Is there a complete gap above band 4 of a body-centred cubic lattice with space group I4̄3m?

An atom in the infinite continuum has H = −∇² + V with

V = 8 (sin 2x sin y sin z + cyclic).

Lengths are in units of a/2π and energies of (2πħ/a)²/2m, for a cube of side a. Reciprocal vectors G = (h, j, l) have integer entries with h + j + l even, and |G|² = h² + j² + l². Bound Δ = min E₅(k) − max E₄(k), over the whole Brillouin zone of the primitive cell. “+ cyclic” adds the two images, under x → y → z → x, of all the terms before it in its sum.

Bounds are rounded outwards (lower ones down, upper ones up), and squared distances are rounded up. Percentages and bounds on Δ come from the printed numbers, unless marked “before rounding” or “by slope”.

Term by term V ≥ −(8×3) = −24, and subdividing the cell proves V ≥ v = −15.6. Treated as separate oscillators (uncertified), the wells give Δ ≈ 7.2.

well at (in units of π) | per primitive cell | V | curvatures κ | quanta √(2κ) | lowest level
(2/3, 2/3, 2/3) | 4 | −15.6 | 26.0, 26.0, 41.6 | 7.21, 7.21, 9.12 | −3.8

Symmetry and time reversal leave 1/48 of the zone, a tetrahedron with corners Γ = (0, 0, 0), N = (1/2, 1/2, 0), P = (1/2, 1/2, 1/2) and H = (1, 0, 0), where |k|² ≤ 1. Plane waves up to a cutoff give upper bounds. On the rest H(k) ≥ d(G) = (|G| − |k|max)² − 15.6. If every d exceeds 0.1, subtracting Σ V|G⟩⟨G|V/(d − 0.1) over them (Schur) gives a lower matrix, whose levels below 0.1 are lower bounds at every k. Where a coarse search puts the edges, the two matrices give:

G² up to | waves | least d | E₄ at H | E₅ at H
4 | 19 | (√6 − 1.00)² − 15.6 ≈ −13.5 | ≤ 1.01, no lower bound | ≤ 1.01, no lower bound
10 | 79 | (√12 − 1.00)² − 15.6 ≈ −9.5 | ≤ −3.62, no lower bound | ≤ 0.44, no lower bound
16 | 141 | (√18 − 1.00)² − 15.6 ≈ −5.1 | ≤ −4.36, no lower bound | ≤ −0.25, no lower bound
26 | 321 | (√30 − 1.00)² − 15.6 ≈ 4.4 | [−5.39, −5.02] | [−0.78, −0.43]
34 | 429 | (√36 − 1.00)² − 15.6 ≈ 9.4 | [−5.162, −5.073] | [−0.554, −0.477]

With 429 waves, the symmetry points and corners show that Δ ≤ −0.47 + 5.13 = 4.66:

k | levels for V = 0 | lower bands, roughly | E₄ | E₅
Γ | 0, 2 (×12) | −5.2, −5.1, −5.1 | [−5.13, −5.07] | [−0.12, −0.06]
N | 1/2 (×2), 3/2 (×4) | −5.1, −5.1, −5.1 | [−5.14, −5.07] | [−0.35, −0.27]
P | 3/4 (×4), 11/4 (×12) | −5.1, −5.1, −5.1 | [−5.16, −5.07] | [−0.28, −0.19]
H | 1 (×6) | −5.1, −5.1, −5.1 | [−5.17, −5.07] | [−0.56, −0.47]

In between, use that H(k) − |k|² is affine in k. Cut the domain into eight cells and freeze the four lowest states of each centre. Their top Ritz value is at least E₄ and convex in k, so the corners prove E₄ ≤ −4.98:

corners (worst 6 cells) | top Ritz value there
(1/2, 0, 0), (3/4, 1/4, 0), (3/4, 1/4, 1/4), H | −4.99, −5.05, −5.02, −4.98
(1/2, 0, 0), N, (3/4, 1/4, 1/4), (3/4, 1/4, 0) | −4.99, −4.98, −5.02, −5.05
(1/2, 1/4, 1/4), N, P, (3/4, 1/4, 1/4) | −5.05, −4.98, −4.98, −5.02
(1/4, 1/4, 1/4), N, P, (1/2, 1/4, 1/4) | −5.02, −4.99, −4.98, −5.05
(1/2, 0, 0), N, (1/2, 1/4, 1/4), (3/4, 1/4, 1/4) | −4.99, −4.99, −5.05, −5.02
(1/4, 1/4, 0), N, (1/4, 1/4, 1/4), (1/2, 0, 0) | −5.05, −4.99, −5.02, −4.99

For E₅, cut the domain afresh, and in each cell add to the lower matrix a large multiple of the projector on the centre's four lowest states. That has rank four, so the least eigenvalue μ is still at most E₅. For any point c, μ − |k − c|² is concave in k, so its least value at the corners bounds the whole cell. With rounded entries this gives E₅ ≥ −0.58:

corners (worst 6 cells) | μ there | c | squared distance to c | least difference
(3/4, 0, 0), (7/8, 1/8, 0), (7/8, 1/8, 1/8), H | −0.51, −0.53, −0.53, −0.57 | (0.99, 0.01, 0.01) | 0.06, 0.03, 0.04, 0.01 | −0.58
(1/2, 0, 0), N, P, (3/4, 1/4, 1/4) | −0.48, −0.37, −0.38, −0.46 | (0.5, 0.2, 0.2) | 0.08, 0.13, 0.18, 0.07 | −0.56
(1/4, 1/4, 1/4), N, P, (1/2, 0, 0) | −0.28, −0.38, −0.38, −0.47 | (0.5, 0.2, 0.2) | 0.07, 0.13, 0.18, 0.08 | −0.56
(3/4, 0, 0), (3/4, 1/4, 0), (3/4, 1/4, 1/4), (7/8, 1/8, 1/8) | −0.53, −0.48, −0.45, −0.53 | (0.81, 0.06, 0.06) | 0.02, 0.05, 0.08, 0.02 | −0.55
(3/4, 0, 0), (3/4, 1/4, 0), (7/8, 1/8, 1/8), (7/8, 1/8, 0) | −0.52, −0.48, −0.53, −0.54 | (0.85, 0.1, 0.02) | 0.03, 0.04, 0.02, 0.01 | −0.55
(1/2, 0, 0), (3/4, 1/4, 0), (3/4, 1/4, 1/4), (3/4, 0, 0) | −0.42, −0.48, −0.46, −0.52 | (0.75, 0.06, 0.06) | 0.07, 0.04, 0.08, 0.01 | −0.54

Conversely, E₄ ≥ −5.13 at Γ and E₅ ≤ −0.477 at H, so Δ ≤ 4.653. The slack is the distance to that, as a share of its size. Now bisect the worst cell repeatedly, each half keeping its parent's bound if that is better. Here the corner values and distances aren't rounded. For comparison, the last column uses only that √(E + 15.6) has slope at most 1 in k, with at least as many cells.

cells | max E₄ ≤ | min E₅ ≥ | Δ ≥ | slack | time | Δ ≥, by slope
1 + 1 | −4.73 | −0.84 | 3.89 | 16% | 0.7 s | −3.48
8 + 8 | −4.98 | −0.57 | 4.41 | 5.2% | 7.4 s | 0.49
40 + 8 | −5.03 | −0.57 | 4.46 | 4.1% | 12 s | 2.03

So 4.46 ≤ Δ ≤ 4.653, and the gap is complete. Before rounding, the cutoff's uncertainty in the two levels behind the upper bound makes up 71% of this interval. The cells that could still hold the edges are too spread out to locate them. The oscillator estimate is about 1.5 to 1.6 times the gap.

The same proof at other depths gives:

V scaled by | max E₄ | min E₅ | Δ
0.25 | [0.93, 0.95] | [0.94, 0.95] | [−0.01, 0.02]
0.5 | [−0.73, −0.70] | [0.74, 0.75] | [1.44, 1.48]
0.75 | [−2.79, −2.75] | [0.30, 0.32] | [3.05, 3.11]
1 | [−5.13, −5.03] | [−0.57, −0.477] | [4.46, 4.653]